The Neumann gap of a polyomino of 16 squares

· · · A B · ·
C D E F G H I
· J K L · · ·
M N O P · · ·

With ∂ψ/∂n = 0 on the boundary of these 16 unit squares, the continuum −∇² has λ₁ = 0. Bound λ₂. Refine the bounds with high-order elements.

Bounds are rounded outwards (lower ones down, upper ones up). Widths come from the printed bounds.

Let m be the mean of ψ on a square. Over adjacent pairs, Σ(m − m′)² ≤ ∫|∇ψ|², and the variance within the squares is at most ∫|∇ψ|²/π². Adding the variances between and within them gives 1/λ₂ ≤ 1/a + 1/π², where a is the gap of the squares' graph Laplacian.

Dropping BG, DJ, FL, NO and OP leaves a tree. Join every pair of squares by its path. By Cauchy–Schwarz, 16/a is at most the largest total length of the paths through one link.

link | smaller side | sizes | each side's summed distances to it | total length
EK | JKLMNOP | 7, 9 | 10, 18 | 7×9 + 9×10 + 7×18 = 279
EF | ABFGHI | 6, 10 | 9, 20 | 6×10 + 10×9 + 6×20 = 270
FG | GHI | 3, 13 | 3, 33 | 3×13 + 13×3 + 3×33 = 177
JK | JMN | 3, 13 | 3, 31 | 3×13 + 13×3 + 3×31 = 171
GH | HI | 2, 14 | 1, 46 | 2×14 + 14×1 + 2×46 = 134
JN | MN | 2, 14 | 1, 44 | 2×14 + 14×1 + 2×44 = 130
AF | AB | 2, 14 | 1, 36 | 2×14 + 14×1 + 2×36 = 114
KL | LP | 2, 14 | 1, 34 | 2×14 + 14×1 + 2×34 = 110
DE | CD | 2, 14 | 1, 32 | 2×14 + 14×1 + 2×32 = 106
HI | I | 1, 15 | 0, 60 | 15 + 60 = 75
MN | M | 1, 15 | 0, 58 | 15 + 58 = 73
AB | B | 1, 15 | 0, 50 | 15 + 50 = 65
LP | P | 1, 15 | 0, 48 | 15 + 48 = 63
CD | C | 1, 15 | 0, 46 | 15 + 46 = 61
KO | O | 1, 15 | 0, 36 | 15 + 36 = 51

So a ≥ 16/279 and λ₂ ≥ 0.0570. The full Laplacian has the diagonal (2, 2, 1, 3, 3, 4, 3, 2, 1, 3, 4, 3, 1, 3, 3, 2). With 0.177 taken off it, the pivots are 1.82, 1.27, 0.823, 1.61, 2.20, 2.58, 1.25, 1.02, −0.157, 2.06, 2.71, 2.99, 0.823, 0.984, 0.883, 0.0075. Only I's is negative, so a > 0.177 and λ₂ ≥ 0.173. From above, try a bilinear ψ with these corner values:

  ·   ·   ·   7   8   9   ·   ·
 −9  −8  −5   2   7  12  19  21
 −9  −8  −6  −2   3  13  19  21
−11  −9  −7  −5  −4   ·   ·   ·
−11 −10  −8  −6  −5   ·   ·   ·

Summed from A to P, ∫|∇ψ|² = (124 + 76 + 6 + 40 + 228 + 246 + 376 + 256 + 24 + 30 + 82 + 220 + 16 + 30 + 30 + 12)/6 = 898/3, ∫ψ² = (1354 + 2950 + 2604 + 1660 + 384 + 348 + 2938 + 9058 + 14412 + 2040 + 940 + 250 + 3790 + 2616 + 1536 + 906)/36 = 23893/18 and ∫ψ = −3/4. Without its mean, ψ gives λ₂ ≤ 0.226. On triangles of diameter h, Crouzeix–Raviart elements with Liu's correction, and conforming linear ones, give these lower and upper bounds:

h | edges | lower | upper | width/upper | time
1 | 108 | 0.185 | 0.228 | 19% | 10 ms
1/2 | 408 | 0.198 | 0.214 | 7.5% | 20 ms
1/4 | 1584 | 0.2028 | 0.2091 | 3.0% | 50 ms
1/8 | 6240 | 0.2047 | 0.2072 | 1.2% | 0.3 s (also bounding λ₃ to λ₆)

The finest mesh also proves λ₃ ≥ ρ = 0.604. For a normalized trial state u of energy Λ < ρ and a field σ with div σ = −Λu and σ·n = 0 on the walls, let η² = ∫|σ − ∇u|². Lehmann–Goerisch gives 1/λ₂ ≤ 1/Λ + ρη²/(Λ²(ρ − Λ)).

degree | triangles | η² | lower | upper Λ | width/upper | time
2 | 64 | 0.0046 | 0.2023 | 0.2092 | 3.3% | 20 ms
3 | 184, graded | 6.2×10⁻⁵ | 0.205895 | 0.205990 | 0.046% | 40 ms
4 | 304, graded | 1.7×10⁻⁶ | 0.2059437 | 0.20594632 | 0.0013% | 80 ms